The magnetization curve of the spin-½ Heisenberg J₁–J₂–J₃ chain

Each site n ∈ ℤ has a spin Sₙ of length ½ (ħ = 1), and

H = H₀ − h Sᶻ_total, with H₀ = Σₙ [Sₙ·Sₙ₊₁ + 0.5 Sₙ·Sₙ₊₂ + 2 Sₙ·Sₙ₊₃].

Bound M, the ground state's Sᶻ per site, for h ≥ 0.

Bounds on energies, M and h are rounded outwards (lower ones down, upper ones up). Widths come from the printed bounds.

Let e(h) be the ground-state energy per site. At h = 4, the translates of

K = 0.45 S₁·S₂ + 0.05 S₂·S₃ + 0.05 S₃·S₄ + 0.45 S₄·S₅ − 0.05 S₁·S₃ + 0.6 S₂·S₄ − 0.05 S₃·S₅ + S₁·S₄ + S₂·S₅ − 0.95 Sᶻ₁ − 1.05 Sᶻ₂ − 1.05 Sᶻ₄ − 0.95 Sᶻ₅

add up to H. The lowest sectors of K begin at −1.528 for total Sᶻ = −½ (10 states), −1.609 for ½ (10), −1.581 for 3/2 (5) and −1.125 for 5/2 (1). So e(4) ≥ −1.609.

Below, L ≤ e comes in the same way from clusters of up to eleven spins, with optimized weights. These are separate certificates, which are not printed, and L(4) = −1.457 improves on the bound from K. A matrix-product state with ⟨H₀⟩ ≤ ε and magnetization m (both rounded safely) gives e ≤ U = ε − hm, rounded up. Reversing all spins shows that M ≥ 0 for h > 0. A ground state at h is a trial state at h′, so (h′ − h)M ≤ U(h) − L(h′), and the best h′ on each side gives the last column. A cluster certificate proves M = 0.5 for h > 6.001.

h | ε | m | U | L | proved M
0 | −0.961 | 0 | −0.961 | −1.041 | within ±0.080
0.5 | −0.9558 | 0.0195 | −0.9655 | −1.044 | 0 to 0.11
1 | −0.9346 | 0.0474 | −0.982 | −1.057 | 0 to 0.14
1.5 | −0.8968 | 0.0776 | −1.0132 | −1.081 | 0 to 0.16
2 | −0.8425 | 0.1086 | −1.0597 | −1.122 | 0.01 to 0.20
2.5 | −0.7694 | 0.1411 | −1.1221 | −1.18 | 0.04 to 0.23
3 | −0.6741 | 0.1757 | −1.2012 | −1.253 | 0.08 to 0.26
3.5 | −0.5522 | 0.2132 | −1.2984 | −1.346 | 0.11 to 0.29
4 | −0.3982 | 0.2542 | −1.415 | −1.457 | 0.16 to 0.33
4.5 | −0.2055 | 0.2995 | −1.5532 | −1.585 | 0.20 to 0.37
5 | 0.0336 | 0.3498 | −1.7154 | −1.742 | 0.26 to 0.41
5.5 | 0.3311 | 0.4064 | −1.9041 | −1.921 | 0.32 to 0.45
6 | 0.87501 | 0.5 | −2.12499 | −2.12501 | 0.407 to 0.5
6.5 | 0.875 | 0.5 | −2.375 | −2.375 | 0.5

The trial magnetization rises at every step of this grid until it saturates.

At h = 3, the rows 2 and 4 give (−1.122 + 1.2012)/1 ≤ M ≤ (−1.2012 + 1.457)/1 (other rows give the narrower interval in the table above). The interval from these two rows depends on the cluster as follows. The row S₁…S₅ beats the −1.609 of K on the same cluster, because K has simple weights in place of the optimal ones.

cluster | L(2) | L(4) | M(3) | width, as a part of saturation | time
S₁…S₄ | −1.529 | −1.676 | 0 to 0.48 | 96% | 0.07 s
S₁…S₅ | −1.518 | −1.592 | 0 to 0.40 | 80% | 0.07 s
S₁…S₆ | −1.516 | −1.591 | 0 to 0.39 | 78% | 0.07 s
S₁…S₇ | −1.183 | −1.523 | 0.01 to 0.33 | 64% | 0.2 s
S₁…S₈ | −1.176 | −1.502 | 0.02 to 0.31 | 58% | 0.6 s
S₁…S₉ | −1.172 | −1.492 | 0.02 to 0.30 | 56% | 1 s
S₁…S₁₀ | −1.136 | −1.463 | 0.06 to 0.27 | 42% | 3 s
up to 11 spins | −1.122 | −1.457 | 0.07 to 0.26 | 38% | 9 s

The rounded table can't prove an exactly flat plateau, but it limits how wide one can be. A state of magnetization M has ⟨H₀⟩ ≥ L + hM for every row of the first table. To be a ground state it must lie at or below every trial energy, which is possible only between the fields listed here for chosen values of M.

M | ⟨H₀⟩ ≥ | lowest h | highest h
0 | −1.041 | 0 | (−0.8425 + 1.041)/0.1086 ≤ 1.83
1/6 | −0.753 | (−0.753 + 0.8968)/(1/6 − 0.0776) ≥ 1.61 | (−0.3982 + 0.753)/(0.2542 − 1/6) ≤ 4.06
1/4 | −0.457 | (−0.457 + 0.6741)/(0.25 − 0.1757) ≥ 2.92 | (0.0336 + 0.457)/(0.3498 − 0.25) ≤ 4.92